# Squares built from the electrons' equations of motion: two C–H σ bonds and one unpaired electron of the radical cation of dimethylamine

C₂H₇N⁺, the radical cation of dimethylamine (SMILES CNC, with its heavy atoms numbered from the left). Bond lengths in Å: C1–H5, C3–H8 1.10. We keep 5 electrons in 5 atom-centred combinations of ROHF/def2-SVP orbitals of the doublet, and freeze the other 20. They are 1 = sp(C1→H5), 2 = s(H5), 3 = sp(C3→H8), 4 = s(H8), 5 = p(N). Only the Coulomb integrals (pp|qq) are kept, and the mean field of the others is included in h. Off-diagonal elements of h that are smaller than 20 millihartree are dropped.

H = Σ h_pq E_pq + ½ Σ (pq|rs) (E_pq E_rs − δ_qr E_ps), where E_pq = a†_p↑ a_q↑ + a†_p↓ a_q↓. It is defined by these rounded integrals, in units of 10 millihartree, with h_pq = h_qp and (pq|rs) = (qp|rs) = (rs|pq). Any others are zero.
h11 = −190, h22 = −158, h33 = −190, h44 = −158, h55 = −197, h12 = −38, h15 = 11, h34 = −38, h35 = −11
(11|11) = 80, (11|22) = 50, (11|33) = 19, (11|44) = 15, (11|55) = 32, (22|22) = 81, (22|33) = 15, (22|44) = 12, (22|55) = 24, (33|33) = 80, (33|44) = 50, (33|55) = 32, (44|44) = 81, (44|55) = 24, (55|55) = 67

Proved bounds are rounded outwards, and the gaps between them come from the printed numbers. Means, estimates and other approximate numbers below are rounded one at a time, so a list of them can miss its exact total in the last digit, and one that shows as zero may just be small. The bounds and gains that are used to compare choices come from unrounded coefficients, so a proof with rounded ones can differ from them. Choices that are combined are tuned again together, so their gains do not simply add.

The aim is to bound the lowest energy E of 5 electrons from below, with one pair of squares for each spin orbital. Write a1 = a_1↑, s1↓ = 2 a†_1↓ a_1↓ − 1, z1 = E_11 − 1, T12 = E_12 + E_21 and |A|² = A†A. In these terms,
H = −620 − 34 z1 − 16.5 z2 − 34 z3 − 16.5 z4 − 51.5 z5 − 38 T12 + 11 T15 − 38 T34 − 11 T35 + 40 z1² + 40.5 z2² + 40 z3² + 40.5 z4² + 33.5 z5² + 50 z1 z2 + 19 z1 z3 + 15 z1 z4 + 32 z1 z5 + 15 z2 z3 + 12 z2 z4 + 24 z2 z5 + 50 z3 z4 + 32 z3 z5 + 24 z4 z5

## A trial state

For an upper bound use a Gutzwiller state ψ. Start from the determinant with these molecular orbitals, given as unnormalized combinations of orbitals 1 to 5:
two electrons in each of (50, 46, 1, 2, −17) and (1, 2, 50, 46, 17)
one up electron in (3, 6, −3, −6, 25)
Expand it in occupations of the original orbitals, and multiply each term by g_p for every doubly occupied p, with g = (0.95, 0.7, 0.95, 0.7, 0.65).
Summing exactly over its determinants gives, after rounding,
⟨z⟩ ≈ (0.15, −0.18, 0.15, −0.18, 0.05), with the variances (0.40, 0.39, 0.40, 0.39, 0.07)
⟨T12⟩ ≈ 1.90, ⟨T15⟩ ≈ −0.37, ⟨T34⟩ ≈ 1.90, ⟨T35⟩ ≈ 0.37
and E ≤ −751.21.

## The squares

The commutator [a_p, H] is a sum of hops h_pq a_q, plus a_p times the potential of the other electrons. Take an operator of that form, with adjustable coefficients:
B_p = (φ_p + Δ_p s_p↓) a_p + Σ f_pq a_q, with φ_p = v_p + Σ Λ_pq z_q, and both sums over q ≠ p.
If B_p were exactly [a_p, H − μN], and removing an electron from p and adding one to it each cost a sharp energy w, measured from the chemical potential μ, then w a_p + B_p and w a_p† − B_p† would both annihilate the ground state. Scaling w and B_p together only changes the weight of their squares, so our w needn't be that energy. So let G_p be (|w a_p + B_p|² + |w a_p† − B_p†|²)/4w, plus the same with the spins exchanged. Its terms with six fermion operators cancel, and expanding gives
G_p = w/2 + ½ Σ f_pq (1 − Λ_pq/2w) T_pq + Δ_p (2 z_p² − 1) + (1 + Δ_p/w) φ_p z_p + (Σ f_pq² + Δ_p² + φ_p²)/2w ≥ 0.
We allow an f_pq only where h_pq isn't zero. Then f_pq + f_qp ≈ 2 h_pq would pay for a whole hop, though it is usually best to pay for only part. Each Δ_p takes 2 Δ_p z_p² out of the repulsion, and the constant is least when w² ≈ Σ f_pq² + Δ_p² + v_p². Whatever hopping is left over can still be bounded by filling levels, and whatever repulsion is left over can be dropped, so long as it stays positive.

## Using only each orbital's own repulsion

Begin with every Λ = 0. For charges that add up to zero, the repulsion is at least about 14.2 Σ z², so equal Δ could be at most about 7.1. Tuning all the coefficients numerically, and keeping the best of five attempts after rounding, gives
w1 = 24.6, B1 = (−2.2 + 5.9 s1↓) a1 − 22.3 a2 + 8.4 a5
w2 = 23.6, B2 = (6.6 + 8.9 s2↓) a2 − 21.3 a1
w3 = 24.6, B3 = (−2.2 + 5.9 s3↓) a3 − 22.3 a4 − 8.4 a5
w4 = 23.6, B4 = (6.6 + 8.9 s4↓) a4 − 21.3 a3
w5 = 9.4, B5 = (−4.6 + 8.1 s5↓) a5 + 3.2 a1 − 3.2 a3

Expanded and rounded, without the terms that round to zero, these give
G1 ≈ 18.7 − 2.7 z1 − 11.2 T12 + 4.2 T15 + 11.8 z1²
G2 ≈ 15.1 + 9.1 z2 − 10.7 T12 + 17.8 z2²
G3 ≈ 18.7 − 2.7 z3 − 11.2 T34 − 4.2 T35 + 11.8 z3²
G4 ≈ 15.1 + 9.1 z4 − 10.7 T34 + 17.8 z4²
G5 ≈ 2.3 − 8.6 z5 + 1.6 T15 − 1.6 T35 + 16.2 z5²

What the unrounded G leave is
H − Σ G ≈ −690 − 31.3 z1 − 25.6 z2 − 31.3 z3 − 25.6 z4 − 42.9 z5 − 16.2 T12 + 5.2 T15 − 16.2 T34 − 5.2 T35 + 28.2 z1² + 22.7 z2² + 28.2 z3² + 22.7 z4² + 17.3 z5² + 50 z1 z2 + 19 z1 z3 + 15 z1 z4 + 32 z1 z5 + 15 z2 z3 + 12 z2 z4 + 24 z2 z5 + 50 z3 z4 + 32 z3 z5 + 24 z4 z5
Exact elimination shows that its quadratic part W(z), before rounding, is nonnegative for charges that add up to zero, so we can drop the square W(z − m), with the tuned centre m = (0.07, −0.2, 0.07, −0.2, 0.26), which has the same sum as z. With the unrounded coefficients, that leaves a constant of at least −537.75 and a matrix of terms in the E_pq whose eigenvalues, rounded down, are −48.37, −44.83, −36.39, −12.13 and −11.26. Filling the lowest gives E ≥ −537.75 − 2·48.37 − 2·44.83 − 36.39 = −760.54.

The lower bound is at most 9.33 below the upper bound. Evaluating each nonnegative part in ψ shows where that slack lies.

| part | slack |
| --- | --- |
| G1 | 0.63 |
| G2 | 0.84 |
| G3 | 0.63 |
| G4 | 0.84 |
| G5 | 1.86 |
| the dropped square W(z − m) | 1.97 |
| the one-electron part, above its minimum | 2.56 |

## Adding the other orbitals' charges

The Δ are limited by the patterns of charges on which W nearly vanishes, and it is smallest on about (1.0, −0.7, 1.0, −0.7, −0.5). These squares make each charge fluctuate, but say nothing about how different charges are correlated, so the bound acts as if they fluctuated together in the cheapest way. A term Λ_pq lets G_p limit the covariance of z_p and z_q, so it should help most where the covariance that the bound assumes is furthest from that in ψ. The table has every pair. The last column is the gain from allowing that pair's two Λ (computed, allowing several squares for each orbital, and not proved).

| pair | covariance that the bound assumes | in ψ | gain |
| --- | --- | --- | --- |
| 1–2 | −0.33 | −0.38 | 0.38 |
| 1–3 | 0.06 | 0.00 | 0.01 |
| 1–4 | 0.01 | 0.00 | 0.00 |
| 1–5 | −0.12 | −0.02 | 0.30 |
| 2–3 | 0.01 | 0.00 | 0.00 |
| 2–4 | −0.06 | 0.00 | 0.02 |
| 2–5 | 0.09 | −0.01 | 0.25 |
| 3–4 | −0.33 | −0.38 | 0.38 |
| 3–5 | −0.12 | −0.02 | 0.30 |
| 4–5 | 0.09 | −0.01 | 0.25 |

A pair can help with others though not alone, so we start from all those in the table, and leave out each in turn, smallest gain first, if 90% of their combined gain remains. With several squares still allowed, all the pairs in the table would together gain about 1.58, and 1–2, 1–5, 2–4, 3–4 and 3–5 alone give 1.56 of that. Tuning again as before, with just one G for each orbital, gives
w1 = 40.7, B1 = (−2.9 + 13.2 s1↓ + 7.9 z2 + 2.2 z5) a1 − 33.4 a2 + 12.6 a5
w2 = 33.2, B2 = (9.5 + 17.1 s2↓ + 16.3 z1 + 0.5 z4) a2 − 22.8 a1
w3 = 40.7, B3 = (−2.9 + 13.2 s3↓ + 7.9 z4 + 2.2 z5) a3 − 33.4 a4 − 12.6 a5
w4 = 33.2, B4 = (9.5 + 17.1 s4↓ + 0.5 z2 + 16.3 z3) a4 − 22.8 a3
w5 = 8.4, B5 = (−4.4 + 7.5 s5↓ + 0.7 z1 + 0.7 z3) a5 + 2.6 a1 − 2.6 a3

Expanded and rounded, without the terms that round to zero, these give
G1 ≈ 25 − 3.8 z1 − 0.6 z2 − 0.2 z5 − 15.1 T12 + 6.1 T15 + 26.4 z1² + 0.8 z2² + 0.1 z5² + 10.5 z1 z2 + 2.9 z1 z5 + 0.4 z2 z5
G2 ≈ 13.1 + 4.7 z1 + 14.4 z2 + 0.1 z4 − 8.6 T12 + 4 z1² + 34.2 z2² + 24.7 z1 z2 + 0.2 z1 z4 + 0.8 z2 z4
G3 ≈ 25 − 3.8 z3 − 0.6 z4 − 0.2 z5 − 15.1 T34 − 6.1 T35 + 26.4 z3² + 0.8 z4² + 0.1 z5² + 10.5 z3 z4 + 2.9 z3 z5 + 0.4 z4 z5
G4 ≈ 13.1 + 0.1 z2 + 4.7 z3 + 14.4 z4 − 8.6 T34 + 4 z3² + 34.2 z4² + 0.2 z2 z3 + 0.8 z2 z4 + 24.7 z3 z4
G5 ≈ 2 − 0.4 z1 − 0.4 z3 − 8.3 z5 + 1.2 T15 − 1.2 T35 + 15 z5² + 0.1 z1 z3 + 1.3 z1 z5 + 1.3 z3 z5

What the unrounded G leave is
H − Σ G ≈ −698.3 − 34.5 z1 − 30.5 z2 − 34.5 z3 − 30.5 z4 − 42.9 z5 − 14.3 T12 + 3.6 T15 − 14.3 T34 − 3.6 T35 + 9.6 z1² + 5.5 z2² + 9.6 z3² + 5.5 z4² + 18.4 z5² + 14.8 z1 z2 + 18.9 z1 z3 + 14.8 z1 z4 + 27.8 z1 z5 + 14.8 z2 z3 + 10.5 z2 z4 + 23.6 z2 z5 + 14.8 z3 z4 + 27.8 z3 z5 + 23.6 z4 z5
Exact elimination shows that its quadratic part W(z), before rounding, is nonnegative for charges that add up to zero, so we can drop the square W(z − m), with the tuned centre m = (0.08, −0.21, 0.08, −0.21, 0.26), which has the same sum as z. With the unrounded coefficients, that leaves a constant of at least −545.74 and a matrix of terms in the E_pq whose eigenvalues, rounded down, are −45.32, −42.91, −36.82, −14.01 and −13.55. Filling the lowest gives E ≥ −545.74 − 2·45.32 − 2·42.91 − 36.82 = −759.02.

The lower bound is at most 7.81 below the upper bound. Evaluating each nonnegative part in ψ shows where that slack lies.

| part | slack |
| --- | --- |
| G1 | 0.91 |
| G2 | 1.11 |
| G3 | 0.91 |
| G4 | 1.11 |
| G5 | 1.62 |
| the dropped square W(z − m) | 0.22 |
| the one-electron part, above its minimum | 1.92 |
| rounding of the total and of the rows above | 0.01 |

## Result

So −759.02 ≤ E ≤ −751.21 is proved for this Hamiltonian. The window is 7.81 wide (about 78 millihartree). Diagonalizing in floating point gives E ≈ −751.28, which isn't part of the proof.

# The same method for the π electrons of uracil with its O1–C2 bond stretched to 1.65 Å

Uracil (C₄H₄N₂O₂, SMILES O=c1cc[nH]c(=O)[nH]1, with its heavy atoms numbered from the left), with its O1–C2 bond stretched from 1.21 to 1.65 Å. Bond lengths in Å: C3–C4 1.34; C6–O7 1.20. We keep 10 electrons in 8 atom-centred combinations of RHF/6-31G orbitals, and freeze the other 48. They are 1 = p(O1), 2 = p(C2), 3 = p(C3), 4 = p(C4), 5 = p(N5), 6 = p(C6), 7 = p(O7), 8 = p(N8). Only the Coulomb integrals (pp|qq) are kept, and the mean field of the others is included in h. Off-diagonal elements of h that are smaller than 20 millihartree are dropped.

H = Σ h_pq E_pq + ½ Σ (pq|rs) (E_pq E_rs − δ_qr E_ps), where E_pq = a†_p↑ a_q↑ + a†_p↓ a_q↓. It is defined by these rounded integrals, in units of 10 millihartree, with h_pq = h_qp and (pq|rs) = (qp|rs) = (rs|pq). Any others are zero.
h11 = −232, h22 = −251, h33 = −232, h44 = −238, h55 = −282, h66 = −280, h77 = −254, h88 = −289, h12 = −8, h23 = −13, h28 = −13, h34 = −15, h35 = 2, h45 = −14, h56 = −13, h57 = 2, h67 = −18, h68 = −14, h78 = 2
(11|11) = 77, (11|22) = 30, (11|33) = 18, (11|44) = 13, (11|55) = 12, (11|66) = 13, (11|77) = 11, (11|88) = 19, (22|22) = 64, (22|33) = 31, (22|44) = 20, (22|55) = 18, (22|66) = 20, (22|77) = 14, (22|88) = 33, (33|33) = 62, (33|44) = 33, (33|55) = 21, (33|66) = 18, (33|77) = 13, (33|88) = 21, (44|44) = 64, (44|55) = 33, (44|66) = 21, (44|77) = 15, (44|88) = 19, (55|55) = 72, (55|66) = 34, (55|77) = 22, (55|88) = 22, (66|66) = 67, (66|77) = 37, (66|88) = 34, (77|77) = 81, (77|88) = 22, (88|88) = 72

The aim is to bound the lowest energy E of 10 electrons from below, with one pair of squares for each spin orbital. Write a1 = a_1↑, s1↓ = 2 a†_1↓ a_1↓ − 1, z1 = E_11 − 1, T12 = E_12 + E_21 and |A|² = A†A. In these terms,
H = −1441 − 77.5 z1 − 53 z2 − 46 z3 − 52 z4 − 84 z5 − 69.5 z6 − 79.5 z7 − 83 z8 − 8 T12 − 13 T23 − 13 T28 − 15 T34 + 2 T35 − 14 T45 − 13 T56 + 2 T57 − 18 T67 − 14 T68 + 2 T78 + 38.5 z1² + 32 z2² + 31 z3² + 32 z4² + 36 z5² + 33.5 z6² + 40.5 z7² + 36 z8² + 30 z1 z2 + 18 z1 z3 + 13 z1 z4 + 12 z1 z5 + 13 z1 z6 + 11 z1 z7 + 19 z1 z8 + 31 z2 z3 + 20 z2 z4 + 18 z2 z5 + 20 z2 z6 + 14 z2 z7 + 33 z2 z8 + 33 z3 z4 + 21 z3 z5 + 18 z3 z6 + 13 z3 z7 + 21 z3 z8 + 33 z4 z5 + 21 z4 z6 + 15 z4 z7 + 19 z4 z8 + 34 z5 z6 + 22 z5 z7 + 22 z5 z8 + 37 z6 z7 + 34 z6 z8 + 22 z7 z8

## A trial state

For an upper bound use a Gutzwiller state ψ. Start from the determinant with these molecular orbitals, given as unnormalized combinations of orbitals 1 to 8:
two electrons in each of (1, −6, −6, 14, 50, 12, −4, 0), (−2, 16, 0, −6, 0, 13, −4, 50), (0, −1, 2, 0, −1, 20, 50, −2), (0, 20, 50, 39, −1, −6, 1, 0) and (50, 8, −1, −3, 1, 0, 0, −1)
Expand it in occupations of the original orbitals, and multiply each term by g_p for every doubly occupied p, with g = (0.45, 0.75, 0.7, 0.7, 0.7, 0.85, 0.55, 0.65).
Summing exactly over its determinants gives, after rounding,
⟨z⟩ ≈ (0.82, −0.35, 0.10, −0.08, 0.63, −0.18, 0.50, 0.55), with the variances (0.15, 0.37, 0.37, 0.37, 0.27, 0.40, 0.30, 0.30)
⟨T12⟩ ≈ 0.94, ⟨T23⟩ ≈ 0.91, ⟨T28⟩ ≈ 1.14, ⟨T34⟩ ≈ 1.54, ⟨T35⟩ ≈ −0.49, ⟨T45⟩ ≈ 0.95, ⟨T56⟩ ≈ 0.81, ⟨T57⟩ ≈ −0.49, ⟨T67⟩ ≈ 1.47, ⟨T68⟩ ≈ 0.85, ⟨T78⟩ ≈ −0.52
and E ≤ −1612.76.

## Using only each orbital's own repulsion

Begin with every Λ = 0. For charges that add up to zero, the repulsion is at least about 11.45 Σ z², so equal Δ could be at most about 5.7. Tuning all the coefficients numerically, and keeping the best of five attempts after rounding, gives
w1 = 17.9, B1 = (−20.8 + 13.2 s1↓) a1 − 9 a2
w2 = 12.2, B2 = (2.1 + 4 s2↓) a2 − 6.2 a1 − 6.9 a3 − 6.8 a8
w3 = 16.7, B3 = (−0.6 + 7 s3↓) a3 − 9.4 a2 − 11.6 a4 + 2.7 a5
w4 = 7.6, B4 = (0.1 + 3.5 s4↓) a4 − 5.3 a3 − 4.1 a5
w5 = 21.2, B5 = (−16.1 + 9 s5↓) a5 + 3.5 a3 − 11.6 a4 − 9.8 a6 + 4.8 a7
w6 = 12, B6 = (1.3 + 3.3 s6↓) a6 − 5.5 a5 − 8.1 a7 − 6.1 a8
w7 = 26.4, B7 = (−19.7 + 13.5 s7↓) a7 + 6 a5 − 17.8 a6 + 6.3 a8
w8 = 21.1, B8 = (−15 + 8.8 s8↓) a8 − 11.7 a2 − 10.7 a6 + 5 a7

Expanded and rounded, without the terms that round to zero, these give
G1 ≈ 15 − 36.1 z1 − 4.5 T12 + 26.4 z1²
G2 ≈ 8.4 + 2.8 z2 − 3.1 T12 − 3.5 T23 − 3.4 T28 + 8 z2²
G3 ≈ 9.7 − 0.9 z3 − 4.7 T23 − 5.8 T34 + 1.4 T35 + 14 z3²
G4 ≈ 4.1 + 0.1 z4 − 2.7 T34 − 2.1 T45 + 7 z4²
G5 ≈ 15.9 − 22.9 z5 + 1.8 T35 − 5.8 T45 − 4.9 T56 + 2.4 T57 + 18 z5²
G6 ≈ 8.8 + 1.7 z6 − 2.8 T56 − 4.1 T67 − 3.1 T68 + 6.6 z6²
G7 ≈ 17.9 − 29.8 z7 + 3 T57 − 8.9 T67 + 3.2 T78 + 27 z7²
G8 ≈ 15.5 − 21.3 z8 − 5.9 T28 − 5.4 T68 + 2.5 T78 + 17.6 z8²

What the unrounded G leave is
H − Σ G ≈ −1536.2 − 41.4 z1 − 55.8 z2 − 45.1 z3 − 52.1 z4 − 61.1 z5 − 71.2 z6 − 49.7 z7 − 61.7 z8 − 0.4 T12 − 4.9 T23 − 3.8 T28 − 6.6 T34 − 1.1 T35 − 6.2 T45 − 5.4 T56 − 3.4 T57 − 5.1 T67 − 5.6 T68 − 3.7 T78 + 12.1 z1² + 24 z2² + 17 z3² + 25 z4² + 18 z5² + 26.9 z6² + 13.5 z7² + 18.4 z8² + 30 z1 z2 + 18 z1 z3 + 13 z1 z4 + 12 z1 z5 + 13 z1 z6 + 11 z1 z7 + 19 z1 z8 + 31 z2 z3 + 20 z2 z4 + 18 z2 z5 + 20 z2 z6 + 14 z2 z7 + 33 z2 z8 + 33 z3 z4 + 21 z3 z5 + 18 z3 z6 + 13 z3 z7 + 21 z3 z8 + 33 z4 z5 + 21 z4 z6 + 15 z4 z7 + 19 z4 z8 + 34 z5 z6 + 22 z5 z7 + 22 z5 z8 + 37 z6 z7 + 34 z6 z8 + 22 z7 z8
Exact elimination shows that its quadratic part W(z), before rounding, is nonnegative for charges that add up to zero, so we can drop the square W(z − m), with the tuned centre m = (0.76, 0.06, −0.16, 0.2, 0.33, 0.3, 0.25, 0.26), which has the same sum as z. With the unrounded coefficients, that leaves a constant of at least −1500.6 and a matrix of terms in the E_pq whose eigenvalues, rounded down, are −25.6, −18.45, −14.15, −6.03, −5.52, −5.47, −5.35 and 0.93. Filling the lowest gives E ≥ −1500.6 − 2·25.6 − 2·18.45 − 2·14.15 − 2·6.03 − 2·5.52 = −1640.1.

The lower bound is at most 27.34 below the upper bound.

| part | slack |
| --- | --- |
| G1 | 2.86 |
| G2 | 1.37 |
| G3 | 1.11 |
| G4 | 0.66 |
| G5 | 1.89 |
| G6 | 0.57 |
| G7 | 1.66 |
| G8 | 1.85 |
| the dropped square W(z − m) | 13.06 |
| the one-electron part, above its minimum | 2.31 |

## Adding the other orbitals' charges

The Δ are limited by the patterns of charges on which W nearly vanishes, and it is smallest on about (0.4, 0.1, −0.3, 0.5, −0.6, 1.0, −0.8, −0.4). The table has the ten pairs with the largest (pp|qq) + |h_pq|, and we try no others. The last column is the gain from allowing that pair's two Λ (computed, allowing several squares for each orbital, and not proved).

| pair | covariance that the bound assumes | in ψ | gain |
| --- | --- | --- | --- |
| 1–2 | −0.06 | −0.10 | 0.08 |
| 2–3 | −0.30 | −0.08 | 1.15 |
| 2–8 | −0.25 | −0.13 | 0.74 |
| 3–4 | −0.27 | −0.22 | 0.79 |
| 4–5 | −0.23 | −0.09 | 0.98 |
| 5–6 | −0.25 | −0.08 | 0.72 |
| 5–7 | 0.08 | −0.03 | 0.14 |
| 6–7 | −0.19 | −0.22 | 0.08 |
| 6–8 | −0.23 | −0.08 | 0.42 |
| 7–8 | 0.04 | −0.03 | 0.07 |

A pair can help with others though not alone, so we start from all those in the table, and leave out each in turn, smallest gain first, if 90% of their combined gain remains. With several squares still allowed, all the pairs in the table would together gain about 5.60, and 1–2, 2–3, 2–8, 3–4, 4–5, 5–6 and 6–8 alone give 5.17 of that. Tuning again as before, with just one G for each orbital, gives
w1 = 17.7, B1 = (−20.6 + 13.7 s1↓ + 2.1 z2) a1 − 8.1 a2
w2 = 24, B2 = (−2.6 + 10.7 s2↓ + 7.6 z1 + 3.2 z3 + 4.4 z8) a2 − 9.9 a1 − 12.5 a3 − 11.7 a8
w3 = 17.8, B3 = (0.1 + 8.6 s3↓ + 3.3 z2 + 2.6 z4) a3 − 9.1 a2 − 11.4 a4 + 2.5 a5
w4 = 18.4, B4 = (−2.7 + 10.1 s4↓ + 3.5 z3 + 5 z5) a4 − 11.4 a3 − 8.5 a5
w5 = 24.7, B5 = (−19.8 + 12 s5↓ + 3.6 z4 + 2.9 z6) a5 + 3.5 a3 − 12.2 a4 − 10.5 a6 + 5.1 a7
w6 = 18.8, B6 = (1.1 + 5.7 s6↓ + 1.3 z5 + 0.5 z8) a6 − 8.3 a5 − 12.5 a7 − 9.4 a8
w7 = 21.7, B7 = (−16.3 + 11.9 s7↓) a7 + 4.5 a5 − 14.5 a6 + 4.8 a8
w8 = 23.8, B8 = (−17.3 + 11.5 s8↓ + 4.5 z2 + 4.1 z6) a8 − 11.5 a2 − 11 a6 + 5.3 a7

Expanded and rounded, without the terms that round to zero, these give
G1 ≈ 14.3 − 36.5 z1 − 2.4 z2 − 3.8 T12 + 27.4 z1² + 0.1 z2² + 3.7 z1 z2
G2 ≈ 12 − 0.8 z1 − 3.8 z2 − 0.3 z3 − 0.5 z8 − 4.2 T12 − 5.8 T23 − 5.3 T28 + 1.2 z1² + 21.4 z2² + 0.2 z3² + 0.4 z8² + 11 z1 z2 + z1 z3 + 1.4 z1 z8 + 4.6 z2 z3 + 6.4 z2 z8 + 0.6 z3 z8
G3 ≈ 8.5 + 0.1 z3 − 4.1 T23 − 5.3 T34 + 1.3 T35 + 0.3 z2² + 17.2 z3² + 0.2 z4² + 4.9 z2 z3 + 0.5 z2 z4 + 3.9 z3 z4
G4 ≈ 7.6 − 0.5 z3 − 4.2 z4 − 0.7 z5 − 5.2 T34 − 3.7 T45 + 0.3 z3² + 20.2 z4² + 0.7 z5² + 5.4 z3 z4 + z3 z5 + 7.7 z4 z5
G5 ≈ 17.2 − 2.9 z4 − 29.4 z5 − 2.3 z6 + 1.8 T35 − 5.7 T45 − 4.9 T56 + 2.6 T57 + 0.3 z4² + 24 z5² + 0.2 z6² + 5.3 z4 z5 + 0.4 z4 z6 + 4.3 z5 z6
G6 ≈ 12.9 + 0.1 z5 + 1.4 z6 − 4 T56 − 6.3 T67 − 4.6 T68 + 11.4 z6² + 1.7 z5 z6 + 0.7 z6 z8
G7 ≈ 14.2 − 25.2 z7 + 2.3 T57 − 7.3 T67 + 2.4 T78 + 23.8 z7²
G8 ≈ 15.4 − 3.3 z2 − 3 z6 − 25.7 z8 − 5.2 T28 − 5 T68 + 2.7 T78 + 0.4 z2² + 0.4 z6² + 23 z8² + 0.8 z2 z6 + 6.7 z2 z8 + 6.1 z6 z8

What the unrounded G leave is
H − Σ G ≈ −1543.1 − 40.1 z1 − 43.5 z2 − 45.3 z3 − 44.9 z4 − 53.9 z5 − 65.6 z6 − 54.3 z7 − 56.9 z8 − 3 T23 − 2.5 T28 − 4.6 T34 − T35 − 4.7 T45 − 4.1 T56 − 2.8 T57 − 4.5 T67 − 4.3 T68 − 3.1 T78 + 9.9 z1² + 9.7 z2² + 13.3 z3² + 11.3 z4² + 11.3 z5² + 21.6 z6² + 16.7 z7² + 12.6 z8² + 15.3 z1 z2 + 17 z1 z3 + 13 z1 z4 + 12 z1 z5 + 13 z1 z6 + 11 z1 z7 + 17.6 z1 z8 + 21.5 z2 z3 + 19.5 z2 z4 + 18 z2 z5 + 19.2 z2 z6 + 14 z2 z7 + 20 z2 z8 + 23.7 z3 z4 + 20 z3 z5 + 18 z3 z6 + 13 z3 z7 + 20.4 z3 z8 + 19.9 z4 z5 + 20.6 z4 z6 + 15 z4 z7 + 19 z4 z8 + 28 z5 z6 + 22 z5 z7 + 22 z5 z8 + 37 z6 z7 + 27.3 z6 z8 + 22 z7 z8
Exact elimination shows that its quadratic part W(z), before rounding, is nonnegative for charges that add up to zero, so we can drop the square W(z − m), with the tuned centre m = (0.64, −0.11, 0.02, 0, 0.52, −0.01, 0.42, 0.52), which has the same sum as z. With the unrounded coefficients, that leaves a constant of at least −1483.62 and a matrix of terms in the E_pq whose eigenvalues, rounded down, are −24.76, −18.49, −14.65, −8.93, −8.84, −8.83, −8.79 and −4.44. Filling the lowest gives E ≥ −1483.62 − 2·24.76 − 2·18.49 − 2·14.65 − 2·8.93 − 2·8.84 = −1634.96.

The lower bound is at most 22.20 below the upper bound.

| part | slack |
| --- | --- |
| G1 | 2.82 |
| G2 | 2.71 |
| G3 | 1.37 |
| G4 | 1.84 |
| G5 | 2.39 |
| G6 | 0.93 |
| G7 | 1.60 |
| G8 | 2.33 |
| the dropped square W(z − m) | 4.53 |
| the one-electron part, above its minimum | 1.68 |

## Result

So −1634.96 ≤ E ≤ −1612.76 is proved for this Hamiltonian. The window is 22.20 wide (about 222 millihartree). Diagonalizing in floating point gives E ≈ −1613.85, which isn't part of the proof.